Order of two Bloch levels at X in a face-centred cubic lattice with space group F4̄3c

A particle in the infinite continuum has H = −∇² + V, with

V = −C₁ − 1.5 C₂ − 0.4 C₃
C₁ = cos 2x + cos 2y + cos 2z
C₂ = sin 2x sin 2y sin 2z
C₃ = cos 5x cos 3y cos z − cos 5x cos y cos 3z + cyclic

Lengths are in units of a/2π and energies of (2πħ/a)²/2m, for a cube of side a. Reciprocal vectors G = (h, j, l) have integer entries that are all even or all odd, and |G|² = h² + j² + l².

At Bloch vector k = (1, 0, 0), sector A is odd under (x, y, z) → (x + π, −z, −y) and (−x, −y, z). Sector B is even under (−x, y, −z), and odd under (−x + π, z, −y). Bound their lowest levels, E_A and E_B, and Δ = E_B − E_A. “+ cyclic” adds the two images, under x → y → z → x, of all the terms before it in its sum.

Bounds are rounded outwards (lower ones down, upper ones up), and each term in a sum's upper bound is rounded up. Percentages, and bounds on Δ for this V, come from the printed numbers.

Term by term V ≥ −(1×3 + 1.5×1 + 0.4×6) = −6.9, and subdividing the cell proves V ≥ v = −3.01.

Sector A has symmetrized waves of kinetic energy 1, 5, 9, …, of which ten are needed.

function | kinetic energy t | mean square
f₁ = sin x | 1 | 1/2
f₂ = sin x cos 2y + sin x cos 2z | 5 | 1/2
f₃ = sin 3x | 9 | 1/2
f₄ = cos x sin 2y sin 2z | 9 | 1/8
f₅ = cos 3x sin 2y sin 2z | 17 | 1/8
f₆ = sin 4x cos 3y cos z − sin 4x cos y cos 3z | 26 | 1/4
f₇ = sin 2x cos 5y cos z − sin 2x cos y cos 5z | 30 | 1/4
f₈ = sin 2x cos 5y cos 3z − sin 2x cos 3y cos 5z | 38 | 1/4
f₉ = sin 4x cos 5y cos z − sin 4x cos y cos 5z | 42 | 1/4
f₁₀ = sin 6x cos 3y cos z − sin 6x cos y cos 3z | 46 | 1/4

C₁f₁ = −(1/2) f₁ + f₂ + (1/2) f₃
C₂f₁ = (1/2) f₄ − (1/2) f₅
C₃f₁ = −(1/2) f₆ + (1/2) f₇ + (1/2) f₈ − (1/2) f₉ + (1/2) f₁₀
Vf₁ = 0.5 f₁ − f₂ − 0.5 f₃ − 0.75 f₄ + 0.75 f₅ + 0.2 f₆ − 0.2 f₇ − 0.2 f₈ + 0.2 f₉ − 0.2 f₁₀

So f₁ has energy θ = 1 + 0.5 = 1.5, and squared couplings (after normalization) w₂ = 1² = 1, w₃ = 0.5² = 0.25, w₄ = 0.75²/4 = 0.140625, w₅ = 0.75²/4 = 0.140625, w₆ = 0.2²/2 = 0.02, w₇ = 0.2²/2 = 0.02, w₈ = 0.2²/2 = 0.02, w₉ = 0.2²/2 = 0.02 and w₁₀ = 0.2²/2 = 0.02. W = V − v is nonnegative with mean 3.51 in f₁, so Cauchy–Schwarz gives W ≥ |Wf₁⟩⟨Wf₁|/⟨f₁, Wf₁⟩ (Aronszajn). This rank-one term lifts the lowest level of −∇² + v from −2.01 to at least E, for any E between that and the next level, 1.99, at which Σ w/(t + v − E) ≤ 3.51²/(E + 2.01) − 3.51. At E = 0.77 the left side is 1/1.22 + 0.390625/5.22 + 0.140625/13.22 + 0.02/22.22 + 0.02/26.22 + 0.02/34.22 + 0.02/38.22 + 0.02/42.22 ≤ 0.820 + 0.075 + 0.011 + 0.001 + 0.001 + 0.001 + 0.001 + 0.001 = 0.911 and the right is at least 0.921, so E_A ≥ 0.77. V averages 0.5 in f₂, so f₁ + u f₂ has energy (1.5 − 2 u + 5.5 u²)/(1 + u²), and u = 0.24 gives E_A ≤ 1.27.

Sector B starts at t = 1, 5, 9, …, of which eleven are needed.

function | t | mean square
g₁ = cos x | 1 | 1/2
g₂ = cos x cos 2y + cos x cos 2z | 5 | 1/2
g₃ = cos 3x | 9 | 1/2
g₄ = sin x sin 2y sin 2z | 9 | 1/8
g₅ = sin 3x sin 2y sin 2z | 17 | 1/8
g₆ = cos 4x cos 3y cos z − cos 4x cos y cos 3z | 26 | 1/4
g₇ = cos 2x cos 5y cos z − cos 2x cos y cos 5z | 30 | 1/4
g₈ = cos 5y cos 3z − cos 3y cos 5z | 34 | 1/2
g₉ = cos 2x cos 5y cos 3z − cos 2x cos 3y cos 5z | 38 | 1/4
g₁₀ = cos 4x cos 5y cos z − cos 4x cos y cos 5z | 42 | 1/4
g₁₁ = cos 6x cos 3y cos z − cos 6x cos y cos 3z | 46 | 1/4

C₁g₁ = (1/2) g₁ + g₂ + (1/2) g₃
C₂g₁ = (1/2) g₄ + (1/2) g₅
C₃g₁ = (1/2) g₆ − (1/2) g₇ + (1/2) g₈ + (1/2) g₉ − (1/2) g₁₀ + (1/2) g₁₁
Vg₁ = −0.5 g₁ − g₂ − 0.5 g₃ − 0.75 g₄ − 0.75 g₅ − 0.2 g₆ + 0.2 g₇ − 0.2 g₈ − 0.2 g₉ + 0.2 g₁₀ − 0.2 g₁₁

Here θ = 1 − 0.5 = 0.5, and w₂ = 1² = 1, w₃ = 0.5² = 0.25, w₄ = 0.75²/4 = 0.140625, w₅ = 0.75²/4 = 0.140625, w₆ = 0.2²/2 = 0.02, w₇ = 0.2²/2 = 0.02, w₈ = 0.2² = 0.04, w₉ = 0.2²/2 = 0.02, w₁₀ = 0.2²/2 = 0.02 and w₁₁ = 0.2²/2 = 0.02. Now W has mean 2.51, and E = 0.02 lies between −2.01 and 1.99. The sum is 1/1.97 + 0.390625/5.97 + 0.140625/13.97 + 0.02/22.97 + 0.02/26.97 + 0.04/30.97 + 0.02/34.97 + 0.02/38.97 + 0.02/42.97 ≤ 0.508 + 0.066 + 0.011 + 0.001 + 0.001 + 0.002 + 0.001 + 0.001 + 0.001 = 0.592, against 2.51²/2.03 − 2.51 ≥ 0.593, so E_B ≥ 0.02. V averages −0.5 in g₂, so g₁ + u g₂ has energy (0.5 − 2 u + 4.5 u²)/(1 + u²), and u = 0.24 gives E_B ≤ 0.27.

So far −1.25 ≤ Δ ≤ −0.5, which already puts B lower. Now let P project on a sector's n functions of least kinetic energy, listed above or not. Ritz's upper bound ignores the rest. Schur's lower bound keeps the couplings to them, but lowers V to −3.01 among them. Aronszajn's lowers W = V + 3.01 ≥ 0 to WP(PWP)⁻¹PW, and also bounds the second level, which Temple's inequality needs.

sector | n | Ritz (upper) | Schur | Aronszajn | Temple | (upper − best lower)/splitting | time
A | 1 | 1.50 | 0.66 | 0.77 | 0.31 | 74% | 5 ms
A | 5 | 1.207 | 1.187 | 1.187 | 1.132 | 2.0% | 6 ms
A | 12 | 1.1959 | 1.1902 | 1.1903 | 1.1588 | 0.57% | 9 ms
A | 28 | 1.1928 | 1.1906 | 1.1906 | 1.1739 | 0.22% | 15 ms
A | 63 | 1.190828 | 1.190805 | 1.190805 | 1.190509 | 0.0023% | 33 ms
A | 139 | 1.19080667 | 1.19080658 | 1.19080658 | 1.19080449 | 9.1×10⁻⁶% | 0.1 s
B | 1 | 0.50 | −0.07 | 0.02 | −0.25 | 49% | 5 ms
B | 5 | 0.218 | 0.198 | 0.199 | 0.138 | 1.9% | 6 ms
B | 12 | 0.2062 | 0.2012 | 0.2012 | 0.1715 | 0.51% | 8 ms
B | 28 | 0.2042 | 0.2014 | 0.2015 | 0.1818 | 0.27% | 13 ms
B | 63 | 0.201683 | 0.201665 | 0.201665 | 0.201425 | 0.0018% | 28 ms

Hence −0.98914167 ≤ Δ ≤ −0.98912358, and B is lower. Among all the levels at this k (uncertified), E_A is band 3 and E_B is band 1.

First-order perturbation theory gives Δ = −1. Second order gives 1.5 − 1/4 − 0.390625/8 − 0.140625/16 − 0.02/25 − 0.02/29 − 0.02/37 − 0.02/41 − 0.02/45 ≈ 1.1894 for A, which is provably too low, by about 0.14% of |Δ|. For B it gives 0.5 − 1/4 − 0.390625/8 − 0.140625/16 − 0.02/25 − 0.02/29 − 0.04/33 − 0.02/37 − 0.02/41 − 0.02/45 ≈ 0.1882, which is provably too low, by about 1.4% of |Δ|.

With λV in place of V, the two unrounded second-order sums predict Δ ≈ −λ − 0.001212 λ².

λ | predicted | certified Δ
−1 | 0.999 | [0.987, 0.988]
0.25 | −0.250 | [−0.250, −0.249]
0.5 | −0.500 | [−0.499, −0.498]
1 | −1.00 | [−0.990, −0.989]
2 | −2.00 | [−1.92, −1.91]
4 | −4.02 | [−3.52, −3.51]